Six quantum particles joined as a network of 6 bonds: bounds from springs

Six distinguishable particles of mass 1 move in the one-dimensional continuum at zero total momentum. They are bonded along 13, 14, 15, 16, 23, 24, and H = Σpᵢ²/2mᵢ + Σ_bonds v(r), with ħ = 1. Bound the ground-state energy E for v = ln r and v = r³.

Bounds are rounded outwards (lower ones down, upper ones up), and the constants in their formulas in the safe direction. Percentages come from the printed numbers.

If the kinetic energy is at least Σap², with each p conjugate to its bond, then E is at least the sum of the lowest levels e(a) of ap² + v. The naive split divides each particle's 1/2m equally among its bonds. Any springs kr²/2 on the bonds give a split that wastes nothing: if their ground state has ⟨r²⟩ = (1/2)D on a bond, then a = kD²/2 and p = Σₗ⟨rₗ·r⟩pₗ/⟨r²⟩ (optimized Hall–Post). In the tables D, a and e are rounded down in turn, and sums count each bond of a row. For k = 1 the normal modes' z = ω² solve (z − 1)(z − 2)(z − 3)(z² − 6z + 4) = 0, and are 0.764, 1, 2, 3, 5.24, so Σω = ΣD ≈ 7.309.
bonds | naive a | D | a
13, 14 | 1/8 + 1/4 = 3/8 | 1.144122 | 0.654507
15, 16 | 1/8 + 1/2 = 5/8 | 1.305660 | 0.852374
23, 24 | 1/4 + 1/4 = 1/2 | 1.204487 | 0.725394

For v = ln r, scaling gives e(a) ≥ −0.529838 + (ln a)/2. The best springs obey k ∝ 1/D, solved by iteration (0.05 s) and rounded.
bond | naive e | e at k = 1 | tuned k | D | a | e
13 (×2) | −1.0203 | −0.74178 | 1 | 1.15790 | 0.67036 | −0.72981
15 (×2) | −0.7649 | −0.60971 | 0.8 | 1.45150 | 0.84274 | −0.61539
23 (×2) | −0.8765 | −0.69036 | 0.93 | 1.24183 | 0.71709 | −0.69612
Summing over bonds gives E ≥ −5.3234 (naive), −4.08370 (k = 1) and −4.08264 (tuned k). Parabolas α + 2.98 kr²/2 that touch v lie above it, so envelope theory gives Σα + (1/2)Σω ≤ −5.9800 + 3.4741 × √2.98, and E ≤ 0.0173. A Gaussian with variances sD has ⟨H⟩ ≤ 0.86851/s + 3 ln s − 3.0752, so E ≤ −3.7939 at s = 0.29. Write it as exp(−ρ²/4s). Any function of this hyperradius ρ sees at most −0.69481∇² + 6 ln ρ − 7.2641 in 5 dimensions, the operator that reproduces those terms, so E ≤ −3.8848. A sum of 50 Gaussians reaches −4.0115 (13 s).
Thus −4.08264 ≤ E ≤ −4.0115. Relative to ⟨T⟩ = 3, the three splits fall short by 44%, 2.4% and 2.4%, and the envelope misses by 134%. Tuning the springs closes 1% of the gap left at k = 1.

For v = r³, scaling gives e(a) ≥ 1.02294 a^(3/5). The best springs obey k ∝ √D, solved by iteration (0.05 s) and rounded.
bond | naive e | e at k = 1 | tuned k | D | a | e
13 (×2) | 0.5678 | 0.793229 | 0.95 | 1.170107 | 0.650346 | 0.790199
15 (×2) | 0.7715 | 0.929454 | 1 | 1.307297 | 0.854512 | 0.930852
23 (×2) | 0.6748 | 0.843712 | 0.97 | 1.224977 | 0.727775 | 0.845373
Summing over bonds gives E ≥ 4.0282 (naive), 5.132790 (k = 1) and 5.132848 (tuned k). Parabolas α + 2.03 kr²/2 that touch v lie below it, so envelope theory gives Σα + (1/2)Σω ≥ −0.8583 + 3.6071 × √2.03, and E ≥ 4.2810. A Gaussian with variances sD has ⟨H⟩ ≤ 0.901782/s + 13.1372 s^(3/2), so E ≤ 5.1612 at s = 0.291. Functions of its hyperradius see at most −0.721426∇² + 1.02907 ρ³ in 5 dimensions, so E ≤ 5.1489. A sum of 50 Gaussians reaches 5.1382 (7.8 s).
Thus 5.132848 ≤ E ≤ 5.1382. Relative to the best upper bound, the three splits fall short by 22%, 0.11% and 0.10%, and the envelope misses by 17%. Tuning the springs closes 1% of the gap left at k = 1.